Effective mass along ∇z from the ground state's density, in a body-centred orthorhombic lattice with space group Ibam

In the infinite continuum, H = −∇² + (∇²√ρ)/√ρ has ground state √ρ, where

ρ = 1 − 0.3 C₁ − 0.6 C₂
C₁ = cos x cos y
C₂ = sin x sin 2y cos z

The coordinates are the phases of the reciprocal basis vectors, in which ∇² = ∂x² + 0.75∂y² + 1.25∂z². For small k along ∇z the lowest band is φ|k|². Bound φ = m/m*, which is also a mean-field condensate's superfluid fraction at this density.

Bounds are rounded outwards (lower ones down, upper ones up). Percentages come from the printed numbers.

For periodic u, the state √ρ exp(iκ(z + u)) has energy κ²J, where J = ⟨ρ|∇(z + u)|²⟩ is a mean over the cell. The best u is exact to order κ², so φ = min J/1.25. Subdividing the cell proves 0.36 ≤ ρ ≤ 1.64, so φ ≥ 0.36. By Cauchy–Schwarz, any conserved current also gives a lower bound. A uniform one gives φ ≥ 1/⟨1/ρ⟩ ≥ 0.92, and straight streamlines (Leggett) the mean of each line's harmonic mean, φ ≥ 0.95. At fixed z, ρ averages to 1, so no u(z) improves on φ ≤ 1.

Any u has a residual r = ∇·ρ∇(z + u), and correcting it would lower J by exactly ⟨r (−∇·ρ∇)⁻¹ r⟩. Replacing ρ there by its extremes puts the minimum between J − R/0.36 and J − R/1.64, where R = ⟨r (−∇²)⁻¹ r⟩. These seven waves are needed, with −∇²f = tf:

wave | t | mean square
f₁ = sin x sin 2y sin z | 5.25 | 1/8
f₂ = sin 2z | 5 | 1/2
f₃ = sin 2x sin y sin z | 6 | 1/8
f₄ = cos 2x sin 2z | 9 | 1/4
f₅ = sin 2x sin 3y sin z | 12 | 1/8
f₆ = cos 4y sin 2z | 17 | 1/4
f₇ = cos 2x cos 4y sin 2z | 21 | 1/8

∇z·∇C₁ = 0 and ∇z·∇C₂ = −1.25 f₁. So u = 0 has r = 0.75 f₁ and R = 0.75²×(1/8)/5.25 ≈ 0.01339, giving 0.970 ≤ φ ≤ 0.994. Next vary u in f₁.

−∇·(C₁∇f₁) = (19/16) f₃ + (31/16) f₅
−∇·(C₂∇f₁) = (5/16) f₂ − (9/16) f₄ − (17/16) f₆ + (21/16) f₇

With coefficient c₁, J = 1.25 − 0.1875 c₁ + 0.65625 c₁². Near its minimum, u = 0.14 f₁ has J ≈ 1.236613 and
r = 0.015 f₁ + 0.02625 f₂ + 0.049875 f₃ − 0.04725 f₄ + 0.081375 f₅ − 0.08925 f₆ + 0.11025 f₇.
Then R ≈ 0.000447 (its largest parts being 26% from f₆, 16% from f₇ and 15% from f₅), so 0.98829 ≤ φ ≤ 0.98908. The best u has the symmetry of ∇z·∇ρ, and all such waves up to a cutoff give:

symmetrized waves in u | J/1.25 ≤ | φ ≥ | φ ≤ | width/(1 − φ) | time
2 with t ≤ 5.25 | 0.98923 | 0.98835 | 0.98904 | 6.2% | 11 ms
5 with t ≤ 8 | 0.98919 | 0.98842 | 0.98902 | 5.4% | 0.7 ms
11 with t ≤ 14.25 | 0.98908 | 0.98859 | 0.98897 | 3.4% | 0.6 ms
25 with t ≤ 23.25 | 0.988887 | 0.988859 | 0.988881 | 0.20% | 4 ms
56 with t ≤ 38.25 | 0.9888796 | 0.9888681 | 0.9888771 | 0.081% | 1 ms
124 with t ≤ 65.25 | 0.98887490 | 0.98887449 | 0.98887481 | 0.0029% | 7 ms

So 1.01125035 ≤ m*/m ≤ 1.01125068. Second order in ρ − 1 gives 1 − 0.01339/1.25, which is provably too high, by about 3.7% of 1 − φ. Along ∇x, φ lies in [0.9775, 0.9776], so that direction is heavier. Along ∇y, φ lies in [0.9629, 0.9630], so that direction is heavier.

Changing the modulation gives:

ρ | second order | certified φ
1 − 0.15 C₁ − 0.3 C₂ | 0.9973 | [0.9972, 0.9973]
1 − 0.6 C₂ | 0.9893 | [0.9889, 0.9890]
1 − 0.3 C₁ | 1 | 1